Bounds on the strength of the ¹A₁ → ¹B₁ line of cis-diazene

cis-Diazene, HNNH, is a chain H–N–N–H with dihedral angle τ (0° is cis), with its middle bond along z, lying in the yz plane when planar. It has N–H = 1.05 Å, N–N = 1.23 Å, ∠HNN = 113° and τ = 0°. Ĥ is the Coulomb Hamiltonian of 10 electrons (6 more are frozen) in 9 orbitals: 2b₂² 3a₁² 4a₁² 1b₁² 3b₂² of Hartree–Fock (RHF) in cc-pVDZ, and the 4 virtual combinations closest to the STO-3G space. Its rounded integrals define a finite-basis problem, not the continuum one. Energies are in mEh, with totals counted from E(RHF) = −109.997 Eh. The Fock levels are 2b₂ −916 (73% on N), 3a₁ −748 (70% on N), 4a₁ −570 (100% on N), 1b₁ −517 (100% on N), 3b₂ −399 (80% on N), 1a₂ 214 (100% on N), 5a₁ 457 (61% on H), 4b₂ 636 (52% on H) and 5b₂ 841 (99% on N). Percentages are uncertified weights of orbitals on sets of like atoms and, below, of vectors in excitations i → a of the RHF determinant (only the largest are listed). The active orbitals are then relaxed to minimize the mean energy of the two states below (CASSCF), and keep their names.

ψ₀ is the lowest of 1402 ¹A₁ states and ψ₁ the lowest of 1274 ¹B₁ states (in C₂v), ω above it. Bound T = |⟨ψ₁|Σx|ψ₀⟩|, with the sum over electrons, in bohr, and this component's oscillator strength f = ⅔ωT² (ω in Eh), given sharp floors under the next level of each symmetry. The trial pairs φ₀, φ₁ start from the determinant with RHF's occupations and its best combination of single excitations (rank 0/1), and are improved by the Ritz method in their Krylov spaces. Bounds are rounded outwards. Widths are taken from the printed bounds; other table entries, intermediate steps and diagnostics use unrounded values.

As an exception, the bounds on f come from the printed ones on T and ω. The sines s₀ and s₁ and the margin e are rounded up.

ψ₁ is 91% 3b₂ → 1a₂. The second levels, rounded down and proved by untimed Cholesky factorizations, are β = 216 for ¹A₁ (84% 3b₂² → 1a₂²) and 454 for ¹B₁ (53% 4a₁ 1b₁ → 1a₂²). Filling the highest eigenvalues of x in these orbitals, 0.79, 0.28, 0, 0 and 0, with 10 electrons gives ‖Σx‖ ≤ 2.2.

A trial state with mean energy E and spread σ is within an angle tan θ ≤ σ/(β − E) of its target; call the resulting sines s₀ and s₁. Let t = |⟨φ₁|Σx|φ₀⟩|, and let Δ_j = √(‖Σx φ_j‖² − t²) be the size of whatever else the operator makes of φ_j. Splitting each ψ along and across its φ, Cauchy–Schwarz puts T within e = s₁Δ₀ + s₀Δ₁ + s₀s₁‖Σx‖ of t cos θ₀ cos θ₁.

At Krylov 6, tan θ₀ ≤ 28.49/(216 + 114.66) and tan θ₁ ≤ 30.55/(454 − 41.16), so s₀ = 0.0859 and s₁ = 0.0739. There t = 0.3131, Δ₀ = 0.891 (93% 2b₂ → 1a₂) and Δ₁ = 0.816 (59% 2b₂ 3b₂ → 1a₂² and 18% 3b₂² → 1a₂²). So e = 0.0739×0.891 + 0.0859×0.816 + 0.0859×0.0739×2.2 ≈ 0.150, and T lies between 0.9936×0.3131 − e and 0.3131 + e, in [0.16, 0.47]. Temple's corrections σ²/(β − E) are 2.46 and 2.26, which put ω in [153.5, 158.3] about E₁ − E₀ = 155.81.
trial pair | dimensions | ms | t | Δ₀ | Δ₁ | s₀ | s₁ | T | ω | f
rank 0/1 | 1/3 | 0.5 | 0.3265 | 0.943 | 0.822 | 0.905 | 0.812 | [0, 3.5] | [−438, 1099] | ≤ 9.0
Krylov 2 | 2/2 | 7 | 0.3172 | 0.912 | 0.816 | 0.518 | 0.410 | [0, 1.6] | [78, 272] | [0, 0.47]
Krylov 4 | 4/4 | 15 | 0.3127 | 0.895 | 0.815 | 0.218 | 0.190 | [0, 0.76] | [141, 174] | [0, 0.068]
Krylov 6 | 6/6 | 23 | 0.3131 | 0.891 | 0.816 | 0.0859 | 0.0739 | [0.16, 0.47] | [153.5, 158.3] | [0.002, 0.024]
Krylov 8 | 8/8 | 30 | 0.3149 | 0.891 | 0.816 | 0.0248 | 0.0274 | [0.268, 0.361] | [155.39, 155.91] | [0.0074, 0.0136]
Krylov 12 | 12/12 | 46 | 0.3175 | 0.891 | 0.817 | 0.00729 | 0.00444 | [0.307, 0.328] | [155.650, 155.677] | [0.0097, 0.0112]
Krylov 16 | 16/16 | 63 | 0.3171 | 0.890 | 0.818 | 0.00103 | 0.000477 | [0.3158, 0.3184] | [155.660, 155.662] | [0.01034, 0.01053]
Krylov 24 | 24/24 | 95 | 0.3171 | 0.890 | 0.818 | 9.80×10⁻⁶ | 7.44×10⁻⁶ | [0.317123, 0.317153] | [155.660, 155.661] | [0.010436, 0.010439]

At Krylov 24, 55% of e comes from the lower state's angle alone; the upper state is 413 below its β, and the lower one 331. T's interval, of first order in the errors, is 0.0095% of its middle wide, while ω's, of second order, is 0.00064%. This space has no diffuse or outer correlating orbitals, so the real line can lie far from the model's. The starting pair gives f = 0.0104, within 1% of the enclosure.

Varying N–N, with new orbitals, Krylov 24 gives:
N–N | upper state | s₀ | s₁ | T | ω
1.10 Å | 93% 3b₂ → 1a₂ | 6.33×10⁻⁶ | 4.49×10⁻⁶ | [0.305664, 0.305684] | [167.469, 167.470]
1.23 Å | 91% 3b₂ → 1a₂ | 9.80×10⁻⁶ | 7.44×10⁻⁶ | [0.317123, 0.317153] | [155.660, 155.661]
1.40 Å | 87% 3b₂ → 1a₂ | 4.28×10⁻⁵ | 1.84×10⁻⁵ | [0.326671, 0.326771] | [147.029, 147.030]
1.50 Å | 84% 3b₂ → 1a₂ | 7.99×10⁻⁵ | 3.44×10⁻⁵ | [0.32997, 0.33016] | [144.575, 144.576]

So T rises at each step from 1.10 Å to 1.50 Å. The energy ω falls at each step from 1.10 Å to 1.50 Å.